A particle in a floor plan of six rectangles

· · A ·
B C D E
F · · ·

The columns are 2, 3, 2 and 2 wide, and the rows, from the top, 1, 2 and 2 high. Bound the lowest eigenvalue λ of the continuum −∇² in the lettered region, with ψ = 0 on its walls. How much does λ rise when one rectangle is removed?

Bounds, including those on each rise, are rounded outwards (lower ones down, upper ones up). Gaps and rises come from the printed bounds.

Enlarging the region lowers λ, so the enclosing 9×5 box gives λ ≥ π²(1/81 + 1/25) ≥ 0.5166. Rounding it into a disc of the same area 24 also lowers it (Faber–Krahn), so λ ≥ 2.4048²π/24 ≥ 0.7570. Along a wall-to-wall chord of length ℓ, the kinetic energy is at least π²/ℓ² per unit probability. Summed over the axis-parallel chords through a point, 1/ℓ² is 1/81 + 1/16 = 97/1296 in B; 1/81 + 1/9 = 10/81 in D; 1/81 + 1/4 = 85/324 in C and E; 1/16 + 1/4 = 5/16 in F; 1/9 + 1/4 = 13/36 in A. So λ ≥ 97π²/1296 ≥ 0.7386.

The inscribed 9×2 rectangle BCDE gives λ ≤ 85π²/324 ≤ 2.590. A better trial state mixes the normalized ground states of three rectangles, each extended by zero: u₁ on BCDE (9×2, level 2.590), u₂ on BF (2×4, level 3.085) and u₃ on AD (2×3, level 3.565). Where they overlap, (∫uᵢuⱼ, ∫∇uᵢ·∇uⱼ) is (0.121, 0.0900) for u₁u₂; (0.416, 0.508) for u₁u₃. These are rounded to the safe side, and ψ = 10u₁ + 3u₂ + 4u₃ has ∫ψ² ≥ 165.54 and ∫|∇ψ|² ≤ 389.845, so λ ≤ 2.355.

Hersch's method gives each shared edge its own number p, and adds p∫ψ² over that edge to the energy on one side and −p∫ψ² on the other, which changes nothing in total. Each rectangle then separates into intervals with these Robin coefficients at their ends (∞ at walls), and λ is at least the lowest rectangle's level. The table gives each interval's two coefficients and its ground state, with rounded constants and coordinates measured within the rectangle, and adds up the exact levels, each rounded down.

rectangle | x ends: ground state | y ends: ground state | level ≥
A | (∞, ∞): sin(πx/2) | (−1.1, ∞): sinh(0.553(1−y)) | 2.467 − 0.307 = 2.160
B | (∞, 0.2): sin(0.895x) | (0.8, ∞): sin(1.10(2−y)) | 0.801 + 1.209 = 2.010
C | (−0.2, −0.7): cosh(0.731x − 0.28) | (∞, ∞): sin(πy/2) | −0.535 + 2.467 = 1.932
D | (0.7, 0.8): cos(0.771x − 0.74) | (∞, 1.1): sin(1.16y) | 0.593 + 1.354 = 1.947
E | (−0.8, ∞): sinh(0.713(2−x)) | (∞, ∞): sin(πy/2) | −0.508 + 2.467 = 1.959
F | (∞, ∞): sin(πx/2) | (∞, −0.8): sinh(0.713y) | 2.467 − 0.508 = 1.959

Hence λ ≥ 1.932, set by C. Subdividing tightens this. Each row below uses the optimal p on its grid for the lower bound, and Rayleigh–Ritz with piecewise biquadratic functions for the upper one. Graded parts grow as 1:3:5:… from both ends.

parts per side | numbers p | functions | lower | upper | gap/upper | time
1 | 5 | 11 | 1.966 | 2.166 | 9.2% | 6 ms
2 equal | 34 | 69 | 1.989 | 2.137 | 6.9% | 10 ms
4 equal | 164 | 329 | 2.045 | 2.118 | 3.4% | 20 ms
8 equal | 712 | 1425 | 2.078 | 2.112 | 1.6% | 70 ms
8 graded | 712 | 1425 | 2.094 | 2.109 | 0.71% | 70 ms
16 graded | 2960 | 5921 | 2.1039 | 2.1083 | 0.21% | 0.3 s

The certificate's 1.932 closes 87% of the gap between Faber–Krahn's 0.7570 and the upper bound 2.1083.

Removing a rectangle can only raise λ. The same method encloses the new level, here for five of the rectangles, favouring the well-occupied ones, beside the (uncertified) probability that each held before. Rises are measured from [2.1039, 2.1083].

removed | probability | lower | upper | rise
A | 6.3% | 2.334 | 2.341 | 10% to 12%
C, which cuts off BF | 18% | 2.533 | 2.541 | 20% to 21%
D, which cuts off A and E | 64% | 2.360 | 2.368 | 11% to 13%
E | 9.3% | 2.306 | 2.314 | 9.3% to 10.0%
F | 0.4% | 2.106 | 2.115 | at most 0.53%